A Schur complement for the Ising model in a tilted field on a triangle

The bonds ⟨ij⟩ are 1–2, 1–3, 2–3. With Pauli matrices, H = Σ J ZᵢZⱼ − Σ h Xᵢ − Σ b Zᵢ. Enclose the lowest eigenvalue E₀ for
  (a) J = −1; h = 3; b = 1
  (b) J = −2; h = 2; b = 3

Bounds, including intermediate ones, are rounded outwards (lower ones down, upper ones up). Percentages come from the rounded numbers as printed.

(a) No off-diagonal element is positive, so by Perron–Frobenius some ground state is nonnegative and has every symmetry. Up to the site permutations (1 2 3) and (1 2), the amplitudes (with their weights) are ψ₁ on ↑↑↑ (1), ψ₂ on ↓↑↑ (3), ψ₃ on ↓↓↑ (3), ψ₄ on ↓↓↓ (1). The weight w counts the configurations that share an amplitude. H is symmetric for the squared norm Σ wψ², and ⟨H⟩ = Σ wψ(Hψ)/Σ wψ². On the amplitudes, H acts as
  (Hψ)₁ = −6ψ₁ − 9ψ₂
  (Hψ)₂ = −3ψ₁ − 6ψ₃
  (Hψ)₃ = −6ψ₂ + 2ψ₃ − 3ψ₄
  (Hψ)₄ = −9ψ₃

Single out ψ₁, which has the lowest diagonal entry. Call its index a, and write Hₐₖ for the coefficient of ψₖ in (Hψ)ₐ. The block Q of the other amplitudes has no positive off-diagonal element. So for any positive vector u, it exceeds the diagonal matrix of the ratios dₖ = (Qu)ₖ/uₖ by a sum of squares. Eliminating those amplitudes then proves H ≥ E, if E is below every dₖ and Σₖ HₐₖHₖₐ/(dₖ − E) ≤ Hₐₐ − E. With u = (1, …, 1) the ratios are −6, −7, −9, and E = −11.2 passes:
  27/(−6 + 11.2) ≤ 5.1924 ≤ −6 + 11.2 = 5.2.

With u = (3, 2, 2) the ratios are −4, −10, −9, and E = −10.3 passes:
  27/(−4 + 10.3) ≤ 4.2858 ≤ −6 + 10.3 = 4.3.

For an upper bound, ψ = (17, 8, 5, 4) has Hψ = (−174, −81, −50, −45) and ⟨H⟩ = (−2958 − 1944 − 750 − 180)/(289 + 192 + 75 + 16) = −1458/143 ≤ −10.1958. Second-order perturbation theory, Hₐₐ − Σₖ HₐₖHₖₐ/(Hₖₖ − Hₐₐ), gives −6 − 9/2 = −10.5, provably too low.

Hence −10.3 ≤ E₀ ≤ −10.1958, a gap of 2.5% of the trial energy's depth below the best unsymmetrized configuration (at −6). Numerically (uncertified) E₀ ≈ −10.1990, so the lower bound has 97% of the slack.

(b) Now
  (Hψ)₁ = −15ψ₁ − 6ψ₂
  (Hψ)₂ = −2ψ₁ − ψ₂ − 4ψ₃
  (Hψ)₃ = −4ψ₂ + 5ψ₃ − 2ψ₄
  (Hψ)₄ = −6ψ₃ + 3ψ₄

Single out ψ₁. With u = (1, …, 1) the ratios are −5, −1, −3, and E = −16.09 passes:
  12/(−5 + 16.09) ≤ 1.0821 ≤ −15 + 16.09 = 1.09.

With u = (2, 1, 1) the ratios are −3, −5, −3, and E = −15.93 passes:
  12/(−3 + 15.93) ≤ 0.9281 ≤ −15 + 15.93 = 0.93.

For an upper bound, ψ = (28, 4, 1, 0) has Hψ = (−444, −64, −11, −6) and ⟨H⟩ = (−12432 − 768 − 33)/(784 + 48 + 3) ≤ −15.8479. Second-order perturbation theory gives −15 − 6/7 ≈ −15.857, within the bounds.

Hence −15.93 ≤ E₀ ≤ −15.8479, a gap of 9.7% of the trial energy's depth below the best unsymmetrized configuration (at −15). Numerically E₀ ≈ −15.8534, so the lower bound has 93% of the slack.